The quadrupole moment Θ_zz of triplet SiC from energy bounds alone

SiC has a bond of 1.71 Å, with z pointing from Si to C. Ĥ is the Coulomb Hamiltonian of 8 electrons (12 more are frozen) in 8 orbitals: 5σ² 6σ² 2π³ 7σ¹ of Hartree–Fock (ROHF) in cc-pVTZ, and the 3 virtual combinations closest to the STO-3G space. Its rounded integrals define a finite-basis problem, not the continuum one. Energies are in mEh, with totals counted from E(ROHF) = −326.623 Eh. The spin-averaged Fock levels are 5σ −831 (64% on C), 6σ −461 (87% on Si), 2π −332/−171, 7σ −199 (88% on C), 3π 202/204 and 8σ 580 (65% on Si). Percentages are uncertified weights of orbitals on atoms and, below, of vectors in excitations i → a of the ROHF determinant (only the largest are listed).

ψ is the lowest of 592 ³B₂ states (in C₂v), and A is the quadrupole moment Θ_zz, ½Σq(3z² − r²) over all charges q, about the centre of nuclear charge (in ea₀²). Operators are projected on these states. Enclose ⟨A⟩ in ψ from the concavity of the lowest energy of Ĥ + λA, using a sharp floor under the second level and these trial states, found anew at each λ in fixed orbitals: configuration interaction truncated by excitation rank. Bounds are rounded outwards. Widths are taken from the printed bounds; other table entries, intermediate steps and diagnostics use unrounded values.

As exceptions, the worked example's bounds on ⟨A⟩, its δ, each λ* and ratios quoted in the text come from the printed numbers. The Ritz bound U is rounded up, and Temple's L down.

Shell by shell, ROHF gives 24.229 (nuclei and frozen electrons) − 2×1.821 (5σ) − 2×3.838 (6σ) − 3×1.718 (2π) − 8.622 (7σ) ≈ −0.87. A's spectrum lies between A₋ = −21.3 and A₊ = 21.8. With ψ as a trial state, the lowest ³B₂ level of Ĥ + λ(A + 0.9) obeys E₀(λ) ≤ E₀(0) + λ(⟨A⟩ + 0.9). So ⟨A⟩ is enclosed by a Ritz bound U ≥ E₀(0) and Temple's L = E − σ²/(β − E) ≤ E₀(±λ), where E and σ are a trial state's mean energy and spread. β is the second level (at λ = 0, 58% 6σ → 7σ) rounded down, and is proved by an untimed Cholesky factorization after lifting the lowest state. λ is in mEh per ea₀².

CISDTQ (502 functions) has U = −78.06. At λ = 5, L = −77.740 − 18.025²/(62 + 77.740) ≈ −80.07, so ⟨A⟩ ≥ −0.9 + (−80.07 + 78.06)/5 ≈ −1.4. At λ = −5, L = −81.164 − 16.888²/(74 + 81.164) ≈ −83.01, so ⟨A⟩ ≤ −0.9 + (−78.06 + 83.01)/5 ≈ 0.1.
λ | E | σ | β | L | ⟨A⟩
−20 | −106.69 | 16.8 | 75 | −108.25 | ≤ 0.7
−10 | −86.99 | 16.7 | 77 | −88.69 | ≤ 0.2
−5 | −81.16 | 16.9 | 74 | −83.01 | ≤ 0.1
−2 | −78.97 | 17.1 | 71 | −80.93 | ≤ 0.6
−1 | −78.46 | 17.2 | 70 | −80.47 | ≤ 1.6
0 | −78.06 | 17.3 | 69 | −80.11 | –
1 | −77.77 | 17.5 | 67 | −79.88 | ≥ −2.8
2 | −77.60 | 17.6 | 66 | −79.75 | ≥ −1.8
5 | −77.74 | 18.0 | 62 | −80.07 | ≥ −1.4
10 | −80.28 | 18.9 | 53 | −82.97 | ≥ −1.4
20 | −94.37 | 21.1 | 31 | −97.92 | ≥ −1.9

Summed over excited states, the uncertified curvature −E₀″(0) is χ = 2×1.44²/373 (37% 6σ 7σ → 2π 3π) + 2×1.19²/379 (39% 6σ 7σ → 2π 3π) + 2×2.03²/401 (45% 6σ 2π → 7σ 3π) + 2×2.09²/713 (25% 6σ → 8σ) + … ≈ 0.111. If the uncertainty δ = U − L(0) = 2.05 and χ stayed constant, ±λ would give a width of 2δ/λ + χλ, which is least, 1.3, at λ* = √(4.10/0.111) ≈ 6.1. Of the actual 1.5, rounding aside, about 57% comes from the errors of L, 40% from curvature and the rest from the error of U.

For each trial space, trying round λ in a range set by λ*, the excitation gap and A's spread, and with the width in units of 0.309, the distance from ROHF's −0.866 to the uncertified true −0.557:
trial | dimension | ms each | δ | λ* | best λ tried | lower | upper | width
ROHF | 1 | <0.1 | 1200 | 150 | ±20 | A₋ | A₊ | 140
CIS | 14 | 0.3 | 1000 | 130 | 50, −20 | −18 | A₊ | 130
CISD | 91 | 0.6 | 69 | 35 | 50, −20 | −7 | 4 | 36
CISDT | 288 | 5 | 33 | 24 | ±20 | −3.2 | 2.1 | 17
CISDTQ | 502 | 18 | 2.0 | 6.1 | ±5 | −1.4 | 0.1 | 4.9
CISDTQ5 | 582 | 28 | 0.24 | 2.1 | ±2 | −0.80 | −0.32 | 1.6

From CISDTQ to CISDTQ5, δ shrinks 8.3-fold and the width 3.1-fold. The ROHF value, −0.866, is first excluded by CISDTQ5, and that proves that correlation in this space raises ⟨A⟩ by 0.06 to 0.55 ea₀². ⟨A⟩ is negative, as CISDTQ5 is the first to prove. Of the uncertified shift, 0.309, changes of occupation (chiefly 6σ −0.060, 2π −0.102, 7σ +0.023, 3π +0.135 and 8σ +0.021) supply −0.084. The other 0.393 is off-diagonal, A_pq times the density matrix, with its largest terms from 2π–3π (2×2.24×0.0636 ≈ 0.28), 6σ–7σ (2×0.912×(−0.102) ≈ −0.19) and 2π–3π (2×2.37×0.0206 ≈ 0.098).

Varying Si–C, with new orbitals but λ kept near its best value above, CISDTQ5 gives:
Si–C | ROHF value | β − U | δ | λ | lower | upper
1.50 Å | −1.59 | 152 | 0.13 | ±2 | −1.47 | −1.17
1.71 Å | −0.87 | 147 | 0.24 | ±2 | −0.80 | −0.32
2.00 Å | 0.2 | 131 | 0.39 | ±2 | −0.05 | 0.72
2.30 Å | 1.69 | 105 | 0.40 | ±2 | 0.44 | 1.45
2.70 Å | 3.15 | 68 | 0.21 | ±1 | 1.07 | 2.03

So ⟨A⟩ rises at each step up to 2.00 Å, and it has opposite signs at 1.71 Å and 2.30 Å.